Handy–Bessis bounds for the potential 0.5/r − 6r + r² (three dimensions, ℓ = 0)

A particle in three dimensions has H = ½p² + V(r), with V = 0.5/r − 6r + r² and ħ = m = 1. Its angular momentum is ℓ = 0. Bound the lowest level of this sector, E₀.

Bounds, including derived ones, are rounded outwards (lower ones down, upper ones up). Widths and widening factors come from the printed numbers.

The reduced radial function u obeys −0.5u″ + Uu = Eu, with U = V, and vanishes at the origin like r. The lowest state has no node, so μₜ = ∫rᵗ Gu dr, with G = r, are the moments of a positive measure. For a test function Gh, (H − E)Gh = GR with
  R = −0.5h″ − r⁻¹h′ + (r² − 6r + 0.5r⁻¹ − E)h.
At E = E₀, ∫GRu dr = 0. Taking h = rᵗ gives
  μₜ₊₂ − 6μₜ₊₁ − Eμₜ + 0.5μₜ₋₁ − 0.5t(t + 1)μₜ₋₂ = 0
With μ₀ = 1, in terms of E, μ₁ and μ₋₁,
  μ₂ = E + 6μ₁ − 0.5μ₋₁
  μ₃ = −0.5 + 6E + 36μ₁ + Eμ₁ − 2μ₋₁
  μ₄ = 36E + E² + 215.5μ₁ + 12Eμ₁ − 12μ₋₁ − 0.5Eμ₋₁
  μ₅ = 215E + 12E² + 1296μ₁ + 108Eμ₁ + E²μ₁ − 71.75μ₋₁ − 5Eμ₋₁

Their Hankel matrix must be positive, also when weighted by r⁻¹. For instance,
  μ₂ − μ₁² = E + 6μ₁ − 0.5μ₋₁ − μ₁² ≥ 0
  μ₁μ₃ − μ₂² = −E² − 0.5μ₁ − 6Eμ₁ + Eμ₋₁ + Eμ₁² + 4μ₁μ₋₁ − 0.25μ₋₁² ≥ 0
Where that fails, some h has R > 0, which the integral above forbids at E₀. At E = −8.5,
  h = r⁴ − 10r³ + 30r² − 30r + 38
  h′ = 4r³ − 30r² + 60r − 30
  h″ = 12r² − 60r + 60
  R = r⁶ − 16r⁵ + 98.5r⁴ − 294.5r³ + 458r² − 408r + 218 + 49r⁻¹
R is positive for r > 0, with minimum 0.32 at r ≈ 3.02. As h > 0 too, the local energy E + R/h exceeds E, and E₀ > −8.5 (Barta).
At E = −7.7,
  h = r⁶ − 15r⁵ + 75r⁴ − 120r³ − 30r² − 10r + 220
  h′ = 6r⁵ − 75r⁴ + 300r³ − 360r² − 60r − 10
  h″ = 30r⁴ − 300r³ + 900r² − 720r − 60
  R = r⁸ − 21r⁷ + 172.7r⁶ − 685r⁵ + 1239r⁴ − 491.5r³ − 761r² − 692r + 1779 + 120r⁻¹
R is positive for r > 0, with minimum 2.5 at r ≈ 3.90. Here h changes sign at r ≈ 1.54 and 4.37. Kept only where h < 0, so that hR < 0, the test function is a trial state of energy below E, so E₀ < −7.7.
The table has the best bounds found as more moments are used, each with an exactly checked h. Diagonalization guides the search for E. The interval's width is relative to the first excitation energy in this sector, E₁ − E₀ ≈ 1.43.

moments up to | matrix size | E₀ | width | seconds
r² | 2 | ≥ −8.84 | — | 0.02
r⁴ | 3 | ≥ −8.74 | — | 0.02
r⁶ | 4 | [−8.40, −6.44] | 1.4 | 0.03
r⁸ | 5 | [−8.29, −7.82] | 0.33 | 0.03
r¹⁰ | 6 | [−8.19, −8.03] | 0.11 | 0.03
r¹² | 7 | [−8.142, −8.089] | 0.037 | 0.04
r¹⁴ | 8 | [−8.129, −8.113] | 0.011 | 0.04
r¹⁶ | 9 | [−8.1213, −8.1165] | 0.0034 | 0.05
r²⁰ | 11 | [−8.11984, −8.11937] | 3.3×10⁻⁴ | 0.08
r²⁴ | 13 | [−8.119751, −8.119717] | 2.4×10⁻⁵ | 0.1
r²⁸ | 15 | [−8.1197399, −8.1197382] | 1.2×10⁻⁶ | 0.2
r³² | 17 | [−8.11973909, −8.11973897] | 8.4×10⁻⁸ | 0.3

With moments up to r¹²: leaving out the matrix weighted by r⁻¹ widens the interval to [−8.23, −8.04], by a factor of 3.6. Any positive factor may multiply both the measure and the test function, which changes the recursion. With moments up to r¹², and factors scaled to the diagonalized state's size:

factor | E₀ | width
exp(−0.2r) | [−8.151, −8.100] | 0.036
exp(−0.5r) | [−8.151, −8.107] | 0.031
exp(−r) | [−8.133, −8.084] | 0.034
exp(−0.03r²) | [−8.143, −8.105] | 0.027
exp(−0.08r²) | [−8.135, −8.114] | 0.015
exp(−0.2r²) | [−8.1214, −8.1160] | 0.0038

With the factor exp(−0.2r²),
  R = −0.5h″ + (0.4r − r⁻¹)h′ + (0.92r² − 6r + 0.6 + 0.5r⁻¹ − E)h
  0.92μₜ₊₂ − 6μₜ₊₁ + [0.2(2t + 3) − E]μₜ + 0.5μₜ₋₁ − 0.5t(t + 1)μₜ₋₂ = 0
At E = −8.15,
  h = r⁶ − 15r⁵ + 85r⁴ − 236r³ + 366r² − 302r + 109.8
  h′ = 6r⁵ − 75r⁴ + 340r³ − 708r² + 732r − 302
  h″ = 30r⁴ − 300r³ + 1020r² − 1416r + 732
  R = 0.92r⁸ − 19.8r⁷ + 179.35r⁶ − 887.87r⁵ + 2603.97r⁴ − 4554.54r³ + 4440.316r² − 1823.1r − 288.25 + 356.9r⁻¹
R is positive for r > 0, with minimum 0.11 at r ≈ 2.06. Also h > 0, so E₀ > −8.15.
At E = −8.11,
  h = r⁸ − 22r⁷ + 197r⁶ − 937r⁵ + 2637r⁴ − 4659r³ + 5066r² − 3190r + 905
  h′ = 8r⁷ − 154r⁶ + 1182r⁵ − 4685r⁴ + 10548r³ − 13977r² + 10132r − 3190
  h″ = 56r⁶ − 924r⁵ + 5910r⁴ − 18740r³ + 31644r² − 27954r + 10132
  R = 0.92r¹⁰ − 26.24r⁹ + 325.15r⁸ − 2296.76r⁷ + 10189.71r⁶ − 29429.05r⁵ + 55196.69r⁴ − 64127.99r³ + 39450.76r² − 4003.9r − 8910.45 + 3642.5r⁻¹
R is positive for r > 0, with minimum 0.40 at r ≈ 1.78. Here h changes sign at r ≈ 0.985 and 5.62, so E₀ < −8.11.

moments up to | E₀ with this factor | width | seconds
r² | ≥ −9.04 | — | 0.01
r⁴ | [−8.37, −5.42] | 2.1 | 0.02
r⁶ | [−8.36, −8.01] | 0.24 | 0.02
r⁸ | [−8.142, −8.01] | 0.092 | 0.03
r¹⁰ | [−8.139, −8.113] | 0.018 | 0.03
r¹² | [−8.1214, −8.1160] | 0.0038 | 0.04
r¹⁴ | [−8.1204, −8.11934] | 7.4×10⁻⁴ | 0.04
r¹⁶ | [−8.11983, −8.11962] | 1.5×10⁻⁴ | 0.05
r²⁰ | [−8.1197417, −8.1197358] | 4.1×10⁻⁶ | 0.08
r²⁴ | [−8.11973907, −8.11973891] | 1.1×10⁻⁷ | 0.1

Together, these bounds put E₀ in [−8.11973907, −8.11973897]. E₀ is concave in the coefficient of r in V, with slope ⟨r⟩. The same method gives E₀ ≥ −8.3331173 at −6.07 and E₀ ≥ −7.9087535 at −5.93. The chords to E₀ ≤ −8.11973897 at −6 put ⟨r⟩ in [3.014, 3.049], and diagonalization gives 3.031.

Let E* be the lowest level for ℓ = 1. With test functions r² exp(−0.2r²) h,
  R = −0.5h″ + (0.4r − 2r⁻¹)h′ + (0.92r² − 6r + 1 + 0.5r⁻¹ − E)h
  0.92μₜ₊₂ − 6μₜ₊₁ + [0.2(2t + 5) − E]μₜ + 0.5μₜ₋₁ − 0.5t(t + 3)μₜ₋₂ = 0
  μ₂ = (−50 + 50E + 300μ₁ − 25μ₋₁)/46
  μ₃ = (−8075 + 7500E + 43390μ₁ + 1150Eμ₁ − 1450μ₋₁)/1058
  μ₄ = (−1027250 + 1044500E + 28750E² + 6184775μ₁ + 345000Eμ₁ − 191625μ₋₁ − 14375Eμ₋₁)/24334
At E = −8.03,
  h = r⁶ − 13r⁵ + 60r⁴ − 126r³ + 157r² − 106r + 45
  h′ = 6r⁵ − 65r⁴ + 240r³ − 378r² + 314r − 106
  h″ = 30r⁴ − 260r³ + 720r² − 756r + 314
  R = 0.92r⁸ − 17.96r⁷ + 144.63r⁶ − 618.81r⁵ + 1504.74r⁴ − 2038.5r³ + 1317.71r² − 57.08r − 431.65 + 234.5r⁻¹
R is positive for r > 0, with minimum 0.66 at r ≈ 3.16. Also h > 0, so E* > −8.03.
At E = −7.92,
  h = r⁶ − 30r⁵ + 330r⁴ − 1560r³ + 3374r² − 3650r + 1550
  h′ = 6r⁵ − 150r⁴ + 1320r³ − 4680r² + 6748r − 3650
  h″ = 30r⁴ − 600r³ + 3960r² − 9360r + 6748
  R = 0.92r⁸ − 33.6r⁷ + 494.92r⁶ − 3742.3r⁵ + 15893.68r⁴ − 38624.2r³ + 50721.28r² − 27591r − 4869 + 8075r⁻¹
R is positive for r > 0, with minimum 1.9 at r ≈ 2.45. Here h changes sign at r ≈ 1.04 and 4.71, so E* < −7.92.
Moments up to r²⁴ put E* in [−7.99757318, −7.99757309], and E* − E₀ in [0.12216579, 0.12216598].